A local average in the hard-core lattice gas on a three-dimensional net with coordination 4 and 6

The infinite net has sites A, B and C in each cell (x,y,z). The bonds are A–B, A–B(0,0,−1), A–C(0,−1,0), A–C(0,−1,−1), B–C, B–C(0,0,−1), C–C(1,0,0) and their translates, where a bare letter means cell 0. Each site holds n = 0 or 1 particles. The Boltzmann weight has a factor (1 − nᵢnⱼ) for each bond and (1/3)^nᵢ for each site. Bound ⟨nᵢ⟩ on site B, averaged over the lattice's symmetries, in any periodic Gibbs state.

Bounds are rounded outwards (lower ones down, upper ones up), and the gaps between them come from the printed numbers.

Averaging over lattice symmetries keeps a state Gibbs. In a Gibbs state any finite set of free sites has Boltzmann probabilities given its boundary (the Dobrushin–Lanford–Ruelle equations), but the boundary's distribution is unknown. So any quantity's average lies between its least and greatest conditional mean, and terms that average to zero by symmetry may be added to it first. The tables give these conditional means, with one boundary state for each distinct row of means, and in each ⟨X⟩ is the wanted average. Boundary states that break an exclusion, or leave the free sites no allowed state, cannot occur and are left out.

Let site 0 = A be free, with the boundary 1 = B, 2 = B(0,0,−1), 3 = C(0,−1,0), 4 = C(0,−1,−1). Take X = n₀ and Y = (n₁ + n₂)/2. By symmetry ⟨X⟩ = ⟨Y⟩.
boundary | odds 0:1 | X | Y | X − (X − Y) | X − (1/5)(X − Y)
0000 | 3:1 | 1/4 | 0 | 0 | 1/5
0001 | 1:0 | 0 | 0 | 0 | 0
0100 | 1:0 | 0 | 1/2 | 0.500 | 0.100
1100 | 1:0 | 0 | 1 | 1.000 | 1/5
X − (X − Y) is least at 0000 and 0001, so ⟨X⟩ ≥ 0. X − (1/5)(X − Y) is greatest at 0000 and 1100, so ⟨X⟩ ≤ 1/5.

Let sites 0 = B(0,0,−1) and 1 = A be free, with the boundary 2 = A(0,0,−1), 3 = C(0,0,−1), 4 = C(0,0,−2), 5 = B, 6 = C(0,−1,0), 7 = C(0,−1,−1). Take X = (n₀ + n₁)/2 and Y = (n₂ + n₅)/2. By symmetry ⟨X⟩ = ⟨Y⟩.
boundary | odds 00:01:10 | X | Y | X − (X − Y) | X − (1/8)(X − Y)
000000 | 3:1:1 | 1/5 | 0 | 0 | 7/40
000001 | 3:0:1 | 1/8 | 0 | 0 | 0.109
000100 | 3:0:1 | 1/8 | 1/2 | 0.500 | 0.172
001001 | 1:0:0 | 0 | 0 | 0 | 0
001100 | 1:0:0 | 0 | 1/2 | 0.500 | 0.063
100100 | 1:0:0 | 0 | 1 | 1.000 | 0.125
X − (X − Y) is least at 000000, 000001 and 001001, so ⟨X⟩ ≥ 0. X − (1/8)(X − Y) is greatest at 000000, so ⟨X⟩ ≤ 7/40.

Using every such identity gives a linear program for the boundary states' probabilities. Each row below adds one set of free sites, which replaces any that it contains. Gaps are relative to |⟨nᵢ⟩|, which is 0.147 at the last row's midpoint.
region added | unknowns | ⟨nᵢ⟩ ≥ | ⟨nᵢ⟩ ≤ | gap | time
each single site | 31 | 0.099 | 0.200 | 69% | <0.01 s
B(0,0,−1), A | 42 | 0.099 | 0.168 | 47% | 0.01 s
C(0,−1,−1), A | 129 | 0.129 | 0.155 | 18% | 0.02 s
C, C(1,0,0) | 297 | 0.132 | 0.155 | 16% | 0.04 s
A, B, A(0,0,1) | 318 | 0.138 | 0.155 | 12% | 0.05 s
C(0,−1,0), A, A(0,0,1) | 336 | 0.140 | 0.155 | 10% | 0.05 s
B(0,0,−1), A, B, A(0,0,1) | 372 | 0.140 | 0.154 | 9.5% | 0.08 s
A, B, A(0,0,1), B(0,0,1), A(0,0,2) | 450 | 0.140 | 0.154 | 9.5% | 0.1 s
B(0,0,−1), A, B, A(0,0,1), B(0,0,1), A(0,0,2) | 594 | 0.140 | 0.154 | 9.5% | 0.4 s
A, B, A(0,0,1), B(0,0,1), A(0,0,2), B(0,0,2), A(0,0,3) | 894 | 0.140 | 0.154 | 9.5% | 1 s

In row 3, the range is [0.000, 0.251] from one region and its own symmetries alone, [0.117, 0.174] with identities between single sites and [0.129, 0.159] with those between pairs. The largest shifts, in total variation, that each neighbour alone can cause in a site's distribution sum to as much as 6×1/4 = 1.50, so Dobrushin's criterion does not apply. With the weight (1/3)^(nᵢ) changed to w^(nᵢ), row 3 gives [0.077, 0.083] at w = 1/8, [0.102, 0.114] at w = 1/5, [0.149, 0.193] at w = 1/2 and [0.162, 0.223] at w = 2/3.